A wire network of four cells at flux 1/6 per square

1 2 2 ·
1 1 3 4

Equal digits mark the unit squares of one cell, and thin wires follow the cells' outlines. With f = 1/6 flux quanta per square, bound the lowest eigenvalue λ of (−i d/ds − a)², where a is the vector potential along a wire and junctions are Kirchhoff. In a superconductor, λ sets the Little–Parks shift of Tc.

Bounds are rounded outwards (lower ones down, upper ones up). Percentages come from the printed bounds.

From the picture's lower left corner, the junctions are at A(1, 2), B(2, 1), C(3, 1), D(2, 0), E(3, 0). A ring of length P whose flux is δ from an integer costs at least (2πδ/P)². Share out each wire's kinetic energy among rings:

cells enclosed | wires | P | flux | level | share | share×level ≥
1 | AB AD BD | 8 | 1/2 | π²/64 | 2/5 | 0.0616
2 | AB AC BC | 6 | 1/3 | π²/81 | 3/10 | 0.0365
4 | CE CE′ | 4 | 1/6 | π²/144 | 1/2 | 0.0342
1, 2 | AC AD BC BD | 10 | 5/6 | π²/900 | 1/10 | 0.0010
1, 3 | AB AD BC CE DE | 10 | 2/3 | π²/225 | 1/10 | 0.0043
2, 3 | AB AC BD CE DE | 8 | 1/2 | π²/64 | 1/5 | 0.0308
3, 4 | BC BD CE′ DE | 6 | 1/3 | π²/81 | 3/10 | 0.0365
1, 2, 3, 4 | AC AD CE′ DE | 12 | 7/6 | π²/1296 | 1/5 | 0.0015

No wire's shares may exceed 1 in all, and each wire collects share×level from every ring through it. The phase θ is for later.

wire | cells beside it | ℓ | θ = 2πf∫x dy | share used | cost per probability
AB | 1, 2 | 2 | −π/3 | 1 | 0.0616 + 0.0365 + 0.0043 + 0.0308 = 0.1332
AC | 2 | 3 | −π | 4/5 | 0.0365 + 0.0010 + 0.0308 + 0.0015 = 0.0698
AD | 1 | 5 | 0 | 4/5 | 0.0616 + 0.0010 + 0.0043 + 0.0015 = 0.0684
BC | 2, 3 | 1 | 0 | 4/5 | 0.0365 + 0.0010 + 0.0043 + 0.0365 = 0.0783
BD | 1, 3 | 1 | −2π/3 | 1 | 0.0616 + 0.0010 + 0.0308 + 0.0365 = 0.1299
CE | 3, 4 | 1 | −π | 4/5 | 0.0342 + 0.0043 + 0.0308 = 0.0693
CE′ | 4 | 3 | −4π/3 | 1 | 0.0342 + 0.0365 + 0.0015 = 0.0722
DE | 3 | 1 | 0 | 4/5 | 0.0043 + 0.0308 + 0.0365 + 0.0015 = 0.0731

The cheapest wire bounds the whole, so λ ≥ 0.0684, set by AD. From above, London's trial state has constant modulus. If its phase winds (1, 0, 0, 0) times around the cells, its loop currents 2πj obey Kirchhoff's equations, with lengths as resistances and winding − flux as the source:

8j₁ − 2j₂ − j₃ = 1 − 1/2
−2j₁ + 6j₂ − j₃ = −1/3
−j₁ − j₂ + 4j₃ − j₄ = −1/6
−j₃ + 4j₄ = −1/6

Thus j = (25, −30, −34, −33)/588, and Σj×(right side) = 101/1764. Times 4π², over the total length 17, this gives λ ≤ 0.1330. The windings (0, 1, 0, 0) give the next-lowest value, 0.2278.

Solving on each wire gives an exact count. The levels below k² number Σ⌊kℓ/π⌋ plus the negative pivots of the Hermitian matrix with diagonal Σ cot kℓ and off-diagonals −Σexp(iθ)/sin kℓ.

Here every kℓ is below π, so only the pivots count.

k | pivots, A to E | count
0.342 | 1.69, 5.36, 4.75, 3.75, 0.0034 | 0
0.3421 | 1.69, 5.36, 4.75, 3.75, −0.00011 | 1

The count gives 0.116964 ≤ λ ≤ 0.117033. The rings reach 58% of that upper bound, and London's exceeds it by 14%.

The three methods at this and other fields:

flux f | rings' bound, best shares | λ | London's bound | windings
1/12 | 0.0366 | 0.0654 to 0.0655 | 0.0688 | (0, 0, 0, 0)
1/6 | 0.0733 | 0.116964 to 0.117033 | 0.133 | (1, 0, 0, 0)
1/4 | 0.0827 | 0.145 to 0.146 | 0.205 | (1, 1, 0, 0)
1/3 | 0.0438 | 0.108 to 0.109 | 0.193 | (1, 1, 0, 0)
5/12 | 0.0423 | 0.122 to 0.123 | 0.275 | (1, 1, 0, 1)
1/2 | 0.103 | 0.148 to 0.149 | 0.281 | (2, 1, 0, 1)